Exactly solvable pieces for the spin-2 Heisenberg model on a bond-depleted face-centred cubic lattice, J = (1, 1, 1, 1)

Spins 2 sit on an infinite face-centred cubic lattice with 1/12 of its bonds removed. Its 3D cell has four sites (A1, A2, B, C), and C(1,0,0) is C shifted by (1,0,0) cells. Each cell's 22 bonds form four symmetry classes:
class 1, J₁ = 1: A1–C, A1–C(1,0,0), A1–C(0,−1,0), A1–C(1,−1,0), A2–C, A2–C(−1,0,0), A2–C(0,−1,0), A2–C(−1,−1,0) (making sheets)
class 2, J₂ = 1: A1–B, A1–B(1,0,0), A1–B(0,1,0), A1–B(1,1,0), A2–B(0,0,−1), A2–B(−1,0,−1), A2–B(0,1,−1), A2–B(−1,1,−1) (making sheets)
class 3, J₃ = 1: A1–A1(1,0,0), A1–A1(0,1,0), A2–A2(1,0,0), A2–A2(0,1,0) (making sheets)
class 4, J₄ = 1: B–B(1,0,0), B–B(0,1,0) (making sheets)
H = Σ J Sᵢ·Sⱼ counts each bond once, with ħ = 1. Bound the ground-state energy per site, e.

Decimal bounds are rounded outwards (lower ones down, upper ones up). Gaps and percentages come from the printed numbers.

Let cₖ be the mean of ⟨S·S⟩ over class k. The classes have 2, 2, 1 and 1/2 bonds per site, so e = 2c₁ + 2c₂ + c₃ + (1/2)c₄. An operator inequality on a small piece, averaged over its symmetry copies, constrains c₁, c₂, c₃ and c₄ in any state. Minimizing e under such constraints gives a lower bound. A piece's sites are numbered as listed, and a sum of spins shares its letter with its quantum number.

Single bonds allow −6 ≤ c₁, c₂, c₃, c₄ ≤ 4, so e ≥ −33, with the optimum c = (−6, −6, −6, −6).

Stars.
(a) On the eight-arm star {C, A1, A2, A1(−1,0,0), A1(0,1,0), A2(1,0,0), A2(0,1,0), A1(−1,1,0), A2(1,1,0)}, K = S₂+…+S₉ and T = S₁+K give S₁·K = (1/2)T(T+1) − (1/2)K(K+1) − 3, with minimum −34 at (K, T) = (16, 14) (next −32 at (15, 13), then −30 at (14, 12)). Its eight bonds of class 1 give 8c₁ ≥ −34, which the last optimum's −48 violates.
(b) On the twelve-arm star {A1, B, C, A1(1,0,0), A1(−1,0,0), A1(0,1,0), A1(0,−1,0), B(1,0,0), B(0,1,0), C(1,0,0), C(0,−1,0), B(1,1,0), C(1,−1,0)}, K = S₂+…+S₁₃ and T = S₁+K give S₁·K = (1/2)T(T+1) − (1/2)K(K+1) − 3, with minimum −50 at (K, T) = (24, 22) (next −48 at (23, 21), then −46 at (22, 20)). Its four class-1, four class-2 and four class-3 bonds give 4c₁ + 4c₂ + 4c₃ ≥ −50, which the last optimum's −72 violates.
(c) The twelve-arm star {B, A1, A1(−1,0,0), A1(0,−1,0), A2(0,0,1), B(1,0,0), B(−1,0,0), B(0,1,0), B(0,−1,0), A1(−1,−1,0), A2(1,0,1), A2(0,−1,1), A2(1,−1,1)} has the levels of (b). Its eight class-2 and four class-4 bonds give 8c₂ + 4c₄ ≥ −50, which the last optimum's −72 violates.
By (a), (b) and (c), e = (1/8)(8c₁) + (1/4)(4c₁ + 4c₂ + 4c₃) + (1/8)(8c₂ + 4c₄) ≥ −17/4 − 25/2 − 25/4 = −23, now at c = (−17/4, −17/4, −4, −4).

Simplices.
(d) On the triangle {A1, C, A1(0,1,0)}, T = S₁+S₂+S₃ gives S₁·S₂ + S₁·S₃ + S₂·S₃ = (1/2)T(T+1) − 9, with minimum −9 at T = 0 (next −8 at 1, then −6 at 2). Its bonds 1–2, 2–3 (class 1) and 1–3 (class 3) give 2c₁ + c₃ ≥ −9, which the last optimum's −25/2 violates.
(e) On the tetrahedron {A1, B, A1(0,−1,0), B(1,0,0)}, T = S₁+S₂+S₃+S₄ gives S₁·S₂ + S₁·S₃ + S₁·S₄ + S₂·S₃ + S₂·S₄ + S₃·S₄ = (1/2)T(T+1) − 12, with minimum −12 at T = 0 (next −11 at 1, then −9 at 2). Its bonds 1–2, 1–4, 2–3, 3–4 (class 2), 1–3 (class 3) and 2–4 (class 4) give 4c₂ + c₃ + c₄ ≥ −12, which the last optimum's −25 violates.
By (a), (d) and (e), e = (1/8)(8c₁) + (1/2)(2c₁ + c₃) + (1/2)(4c₂ + c₃ + c₄) ≥ −17/4 − 9/2 − 6 = −59/4, now at c = (−17/4, −7/4, −1/2, −9/2).

Complete multipartite pieces gain nothing, as c = (−17/4, −7/4, −1/2, −9/2) still satisfies all 16 inequalities kept for these pieces, which aren't listed here.

Pieces with weighted inner bonds.
(f) On the 6-site piece {A1, A1(1,0,0), C(1,0,0), C(1,−1,0), B(1,0,0), B(1,1,0)}, K = S₁+S₂, L = S₅+S₆, M = S₃+S₄+L and T = K+M give K·M + S₅·S₆ + 2S₁·S₂ = (1/2)T(T+1) − (1/2)M(M+1) + (1/2)L(L+1) + (1/2)K(K+1) − 18, with minimum −24 at (K, L, M, T) = (3, 2, 6, 3), (3, 3, 7, 4), (4, 3, 7, 3) and (4, 4, 8, 4) (next −23). Its bonds 1–3, 1–4, 2–3, 2–4 (class 1), 1–5, 1–6, 2–5, 2–6 (class 2), 1–2 (class 3) and 5–6 (class 4), counted with their weights, give 4c₁ + 4c₂ + 2c₃ + c₄ ≥ −24, which the last optimum's −59/2 violates.
By (f), e = (1/2)(4c₁ + 4c₂ + 2c₃ + c₄) ≥ −12, now at c = (−13/4, −37/16, 1/4, −9/4).

Trial states give upper bounds.
Put B and C down and A1 and A2 up in every cell. Then 8 of 8, 8 of 8, 0 of 4 and 0 of 2 bonds are antiparallel, so c = (−4, −4, 4, 4) and e ≤ −10.
On each antiparallel bond, with i up and j down, now apply exp(−2iθ SˣᵢSʸⱼ), and write s = sin θ, u = cos θ. These gates commute, and a partner of spin S shortens a site's mean spin by u^(2S). Summing 2S over a site's partners gives m = 32. With g = uᵐ⁻¹, a gated bond's ⟨S·S⟩ is multiplied by gᵢgⱼ + s(gᵢ + gⱼ), and any other's by u^(2S) for each partner that its ends don't share:
  c₁ = −4u⁶² − 8su³¹
  c₂ = −4u⁶² − 8su³¹
  c₃ = 4u³²
  c₄ = 4u³²
At s = 0.04, c ≈ (−4.11844, −4.11844, 3.89882, 3.89882) and e ≤ −10.6255.

Each row keeps the pieces above it, except in the last column. Gaps run from the exact fractions above to the −10.6255 of the gated state, relative to its magnitude.
pieces added | inequalities kept for these pieces (the strongest for each left side) | e ≥ | gap | e ≥ from these and single bonds
single bonds | 8 | −33.0000 | 211% | −33.0000
stars | 28 | −23.0000 | 116% | −23.0000
simplices | 4 | −14.7500 | 39% | −16.5000
complete multipartite pieces | 16 | −14.7500 | 39% | −24.7500
pieces with weighted inner bonds | 921 | −12.0000 | 13% | −12.0000
The last column also rests on:
  8c₁ ≥ −36, from equal weights on the complete bipartite graph of 2 + 4 sites {A1, A2(1,0,0), C, C(1,0,0), C(0,−1,0), C(1,−1,0)}
  4c₂ + 2c₃ + 2c₄ ≥ −36, from equal weights on the complete bipartite graph of 2 + 4 sites {A1, B, A1(−1,0,0), A1(0,−1,0), B(1,0,0), B(0,1,0)}
  8c₂ ≥ −36, from equal weights on the complete bipartite graph of 2 + 4 sites {A1, A2(1,0,1), B, B(1,0,0), B(0,1,0), B(1,1,0)}
  2c₁ + 2c₂ + 4c₃ ≥ −36, from equal weights on the complete bipartite graph of 2 + 4 sites {A1, A1(1,1,0), A1(1,0,0), A1(0,1,0), C(1,0,0), B(1,1,0)}
  for simplices, e = c₁ + (1/2)(2c₁ + c₃) + (1/2)(4c₂ + c₃ + c₄) ≥ −6 − 9/2 − 6 = −33/2
  for complete multipartite pieces, e = (7/32)(8c₁) + (1/4)(4c₂ + 2c₃ + 2c₄) + (3/32)(8c₂) + (1/8)(2c₁ + 2c₂ + 4c₃) ≥ −63/8 − 9 − 27/8 − 9/2 = −99/4
Of the inequalities kept in all rows together, 959 aren't printed above, as no bound in the table needs them.

So −12.0000 ≤ e ≤ −10.6255. With e ≤ −10.6255, single bonds and the lettered inequalities force −4.250 ≤ c₁ ≤ −0.812; −5.000 ≤ c₂ ≤ 0.688.